Onsager's bound for 90 ions in a quartic trap

90 classical point ions move in three dimensions, each of charge q = 1. A pair at distance r has the energy qq′/r, and the trap gives each particle ρ⁴/4 − 2ρ²/2, where ρ is its distance from the centre. Enclose the lowest energy E₀.

Bounds are rounded outwards (lower ones down, upper ones up). Gaps come from the printed bounds.

Onsager's idea is to smear each charge over a ball of radius a. By Newton's theorem that can only lower the repulsions, and it adds the self-energy 3q²/(5a). The result is a charged fluid, whose energy is convex in its density, so it can't lie below the fluid's equilibrium.

Averaging over the ball takes ρ² to ρ² + (3/5)a² and ρ⁴ to ρ⁴ + 2a²ρ² + (3/7)a⁴. With a = 0.53 (the best in a scan by steps of 0.01), a ball in the well W = ρ⁴/4 − 2.2809ρ²/2 thus has the true trap energy minus 0.183757. In equilibrium Gauss's law puts the charge y = ρ²W′ = ρ⁵ − 2.2809ρ³ within ρ, so the fluid runs from ρ = 1.5103 to R = 2.6588, where y = 90. Its energy ∫ (y/ρ + W) dy is the rise of 0.694444ρ⁹ − 3.66573ρ⁷ + 4.68225ρ⁵ between them, which is 1790.6295 with the unrounded edges and coefficients. Correcting 90 trap energies, and removing 90 self-energies of 1.13208, gives E₀ ≥ 1705.28. These other radii do worse:
a | coefficient of ρ²/2 | inner edge | outer edge | self-energy | lower bound
0.23 | −2.0529 | 1.433 | 2.638 | 2.6087 | 1613.6
0.33 | −2.1089 | 1.452 | 2.643 | 1.8182 | 1674.5
0.43 | −2.1849 | 1.478 | 2.65 | 1.3953 | 1698.8
0.63 | −2.3969 | 1.548 | 2.67 | 0.9524 | 1700.6
0.73 | −2.5329 | 1.592 | 2.682 | 0.8219 | 1688.1
0.93 | −2.8649 | 1.693 | 2.714 | 0.6452 | 1645.6

The best of 300 numerical descents gives 1705.28 ≤ E₀ ≤ 1709.67. Its particles lie at these ρ:
fluid | crystal | 2a | median distance to the nearest particle
1.51–2.66 | 90 at 2.30 | 1.06 | 0.87

Overlapping balls account for 9.5% of the gap (uncertified, from unrounded values): 252 pairs within 1.06, the closest at 0.85. The rest is the smeared crystal's energy above the fluid's. Relative to the correlation energy, 148.4, by which the crystal undercuts the 1858.06 of a fluid in the true trap, the gap is 3.0%.